The saturation field of the Hubbard model with correlated hopping on the Lieb lattice

Spin-½ electrons move on an infinite two-dimensional lattice with sites A, B and C in each cell. Each cell's bonds, with the far end's cell offset in brackets, are A–B, A–C, B–A(1,0), C–A(0,1). Coordination numbers are 4 for A, and 2 for B and C.

  H = Σ_bonds [−t T_ij + κ(X_ij + X_ji)] + Σ_sites U d_i,

with T_ij = Σ_σ (c†_iσ c_jσ + h.c.), n_i = n_i↑ + n_i↓, d_i = n_i↑ n_i↓ and X_ij = Σ_σ (c†_iσ c_jσ + h.c.) n_i,−σ. Here t = 1, κ = 0.2 and U = 5. There is n = 1 electron per site. A field adds −ω times the total Sᶻ. What is the least ω = ω_c at which the state with all spins up is a ground state?

Bounds are rounded outwards (lower ones down, upper ones up), and Lanczos's values of Δ up. Percentages come from the printed bounds.

A lower bound on ω_c. The polarized state cannot hop, and is an eigenstate of H with energy 0 per site. If one flipped spin changes H by Δ, a dilute gas of them wins for ω < −Δ. Apply 2 S⁻_A − S⁻_B − S⁻_C, summed over the cells R with phase exp(ik·R) at k = (0, 0). Lanczos's recursion from this state has the diagonal elements 0, 5, 5, 5, 5 and squared couplings 7.68, 5.12, 3.92, 9542/1225. Two vectors give Δ = 2.5 − √(6.25 + 7.68) ≤ −1.2322, and further ones −1.3776, −1.3941 and −1.3986.
A larger basis has every configuration, up to translation, that H reaches in a few steps from a flip within one site. With 131 of them, the lowest Δ is about −1.399 at k = (0, 0), −1.325 at (0, π/2), −1.238 at (0, π), −1.326 at (π/3, π/3), −1.131 at (2π/3, 2π/3), −1.131 at (π, π/2) and −0.970 at (π, π). At k = (0, 0) the proved bounds are:
steps | configurations | ω_c is at least
1 | 11 | 1.2322
2 | 27 | 1.3779
3 | 51 | 1.3947
4 | 91 | 1.3986
6 | 191 | 1.3992
Going on to 707 configurations adds nothing at this precision.
The flip can also fall apart. A hole at k = (0, 0) changes H by at most −2.8284, and a distant down electron at k = (0, 0) by at most 3.3030, which together prove nothing.

An upper bound. Spread the terms of one cell of H − ωSᶻ − μ Σ n_i over equivalent places in a cluster operator h. The whole is then a positive sum of symmetric copies of h, so if all spins up is lowest in each, it is an exact ground state. The table has the least ω for which this was proved, with each type of term's total shared equally and with the shares optimized. The equivalent sites are B ~ C. Sites are named by position, so B10 is site B of cell (1,0).
row | sites | bonds | equal weights | optimized | excess over 1.3992 | seconds
(a) | A00 B00 | 1 | 2.671 | 2.671 | 91% | <0.1
(b) | A00 B00 C00 | 2 | 2.322 | 2.322 | 66% | <0.1
(c) | A00 B00 A10 | 2 | 2.077 | 2.077 | 48% | <0.1
(d) | B01 C10 A11 B11 | 3 | 2.077 | 2.077 | 48% | <0.1
(e) | A00 B00 C00 A01 | 3 | 2.432 | 1.894 | 35% | 0.1
(f) | B01 C10 A11 B11 C11 | 4 | 1.894 | 1.894 | 35% | 0.2
(g) | A01 B01 C10 A11 B11 C11 | 5 | 2.668 | 1.648 | 18% | 1
(h) | B00 B01 A10 B10 C10 A11 B11 | 6 | 2.060 | 1.691 | 21% | 4
(i) | A01 B01 A10 C10 A11 B11 C11 | 6 | 2.932 | 1.570 | 12% | 4

Row (a), with sites numbered from 1 as listed, has bonds 12. At ω = 2.68 and μ = 2.5, take
  h = −4 T_12 + 0.8 X_12 + 0.8 X_21 + 5 d_1 + 10 d_2 − 2.5 n_1 − 5 n_2 − 2.68 Sᶻ_1 − 5.36 Sᶻ_2.
All spins up has −11.52. With Sᶻ lower by ½, 1, 3/2, … the lowest levels exceed that by about 1.32, 0.01, 5.74, 8.04. So ω_c ≤ 2.68. The table's 2.671 has a separate certificate, not shown, with less rounded coefficients.

Row (b) has bonds 12 13. At ω = 2.33 and μ = 1.673, take
  h = −4(T_12 + T_13)/2 + 0.8(X_12 + X_13)/2 + 0.8(X_21 + X_31)/2 + 5 d_1 + 10(d_2 + d_3)/2 − 1.673 n_1 − 3.346(n_2 + n_3)/2 − 2.33 Sᶻ_1 − 4.66(Sᶻ_2 + Sᶻ_3)/2.
All spins up has −8.514. The levels exceed that by about 0.01, 0.009, 1.34, 2.34, 4.67, 6.99. So ω_c ≤ 2.33. The table's 2.322 has a separate certificate.

Row (e) has bonds 12 13 34. At ω = 1.9 and μ = 2.685, take
  h = −1.169 T_12 − 1.382 T_13 − 1.449 T_34 + 0.453 X_12 − 0.161 X_13 + 0.508 X_43 + 0.594 X_21 − 0.274 X_31 + 0.48 X_34 + 5.089 d_1 − 0.089 d_4 + 0.845 d_2 + 9.155 d_3 − 2.535 n_1 − 0.15 n_4 − 0.873 n_2 − 4.497 n_3 − 1.332 Sᶻ_1 − 0.568 Sᶻ_4 − 0.77 Sᶻ_2 − 3.03 Sᶻ_3.
All spins up has −10.905. The levels exceed that by about 0.004, 0.004, 0.14, 0.35, 1.15, 1.56, 4.81, 5.70. So ω_c ≤ 1.9. The table's 1.894 has a separate certificate.

Row (g) has bonds 12 24 34 45 46. At ω = 1.65 and μ = 3.108, take
  h = −0.721 T_12 − 1.478 T_24 − 1.801(T_34 + T_45 + T_46)/3 + 0.01 X_12 + 0.298 X_42 + 0.492(X_43 + X_45 + X_46)/3 + 0.17 X_21 + 0.363 X_24 + 0.267(X_34 + X_54 + X_64)/3 − 0.129 d_1 + 5.129 d_4 + 7.084 d_2 + 2.916(d_3 + d_5 + d_6)/3 + 0.05 n_1 − 3.158 n_4 − 4.374 n_2 − 1.842(n_3 + n_5 + n_6)/3 − 0.335 Sᶻ_1 − 1.315 Sᶻ_4 − 1.874 Sᶻ_2 − 1.426(Sᶻ_3 + Sᶻ_5 + Sᶻ_6)/3.
All spins up has −11.799. The levels exceed that by about 0.0003, 0.001, 0.05, 0.18, 0.48, 0.59, 0.91, 1.02, 1.96, 2.25, 4.52, 4.95. So ω_c ≤ 1.65. The table's 1.648 has a separate certificate.

Row (i) is best, and equal weights reach only 1.894. Result: 1.3992 ≤ ω_c ≤ 1.57. So no larger complex can lie more than 0.1708 per flip below the best of the trial states. The upper bound comes from row (i), by a separate certificate that is not shown.